Γ₈⊗t₂ Jahn–Teller model: seventh level of a sector

An electronic quartet is coupled to three degenerate vibrations aᵢ through Hermitian 4×4 matrices with ΓᵢΓₖ + ΓₖΓᵢ = 2δᵢₖ. Their number of quanta, N = Σaᵢ†aᵢ, has no cut-off, and in units of one quantum
H = N + 0.4ΣᵢΓᵢ(aᵢ + aᵢ†).
Enclose the seventh-lowest eigenvalue E among the states that H connects to a state with no quanta.

Bounds are rounded outwards (lower ones down, upper ones up). Gaps come from the printed numbers.

With A = ΣΓᵢaᵢ, anticommutation gives AA† + A†A = 2N + 3. So repeated A† generates a chain from N = 0, along which A†A takes the values 0, 3, 2, 5, 4, …. In this chain d(n) = ⟨n|H|n⟩ and β(n) = ⟨n−1|H|n⟩², counting sites from 0.
d(2j) = 2j, β(2j) = 0.16(2j).
d(2j+1) = 2j + 1, β(2j+1) = 0.16(2j+3).
Thus d = 0, 1, 2, 3, 4, 5, 6, 7, … and β = 0, 0.48, 0.32, 0.8, 0.64, 1.12, 0.96, 1.44, ….

For any weight q > 0, a link can lower the energy by at most qψ(n)² + (β/q)ψ(n−1)², by a completed square. So H ≥ diag R, with R(n) = d(n) − q(n) − β(n+1)/q(n+1) and q(0) = 0. For the tail, q(2j) = 0.125(2j) and q(2j+1) = 0.16(2j+3) give
R(2j) = 2j − 0.125(2j) − 1 = 1.75j − 1,
R(2j+1) = 2j + 1 − 0.16(2j+3) − 1.28 = 1.68j − 0.76.
Beyond site 12, R(n) ≥ R(13) = 9.32 ≥ x = 5.868, so there the pivots of H − x, eliminated inwards by p(n) = d(n) − x − β(n+1)/p(n+1), are at least q(n). From q(13) = 2.4, rounding down:
p(12): 6.132 − 2.4/2.4 → 5.132
p(11): 5.132 − 1.92/5.132 → 4.757
p(10): 4.132 − 2.08/4.757 → 3.694
p(9): 3.132 − 1.6/3.694 → 2.698
p(8): 2.132 − 1.76/2.698 → 1.479
p(7): 1.132 − 1.28/1.479 → 0.266
p(6): 0.132 − 1.44/0.266 → −5.282
p(5): −0.868 + 0.96/5.282 → −0.687
p(4): −1.868 + 1.12/0.687 → −0.238
p(3): −2.868 + 0.64/0.238 → −0.179
p(2): −3.868 + 0.8/0.179 → 0.601
p(1): −4.868 − 0.32/0.601 → −5.401
p(0): −5.868 + 0.48/5.401 → −5.78
With six negative pivots, Sylvester's law of inertia allows at most six levels below x, so E ≥ 5.868.

Cutting the chain after site 12 can only raise each level (Ritz). At x = 5.87, rounding up:
p(12): 6.13 → 6.13
p(11): 5.13 − 1.92/6.13 → 4.817
p(10): 4.13 − 2.08/4.817 → 3.699
p(9): 3.13 − 1.6/3.699 → 2.698
p(8): 2.13 − 1.76/2.698 → 1.478
p(7): 1.13 − 1.28/1.478 → 0.264
p(6): 0.13 − 1.44/0.264 → −5.324
p(5): −0.87 + 0.96/5.324 → −0.689
p(4): −1.87 + 1.12/0.689 → −0.244
p(3): −2.87 + 0.64/0.244 → −0.247
p(2): −3.87 + 0.8/0.247 → −0.631
p(1): −4.87 + 0.32/0.631 → −4.362
p(0): −5.87 + 0.48/4.362 → −5.759
Seven are negative, so E < 5.87.

Likewise, with more digits and enough sites to converge, for levels 1 to 8:
level | uncoupled | lower | upper
1 | 0 | −0.3877 | −0.3876
2 | 1 | 0.9616 | 0.9617
3 | 2 | 1.7613 | 1.7614
4 | 3 | 2.8740 | 2.8741
5 | 4 | 3.8337 | 3.8338
6 | 5 | 4.8255 | 4.8256
7 | 6 | 5.8690 | 5.8691
8 | 7 | 6.8028 | 6.8029
Levels 2 and 3 stay at least 0.799 apart.

Levels 6 to 8 have the mean spacing D ≈ 0.989. Each row is a separate certificate, whose pivots keep more digits than the worked ones.
last site kept | lower (pivots) | upper (chain cut there) | gap/D | time
6 | 4.28 (tail) | 6.74 | 2.5 | 3 ms
7 | 5.74 | 6.13 | 0.39 | 3 ms
9 | 5.819 | 5.883 | 0.065 | 4 ms
10 | 5.8661 | 5.8707 | 0.0047 | 4 ms
12 | 5.869039 | 5.869064 | 2.5e-5 | 3 ms
14 | 5.869056242 | 5.869056287 | 4.6e-8 | 4 ms
(tail): set by the least R further out.

The uncertified eigenvector's largest weights are 37% on site 5, 26% on site 7 and 16% on site 4, with ⟨N⟩ ≈ 5.96.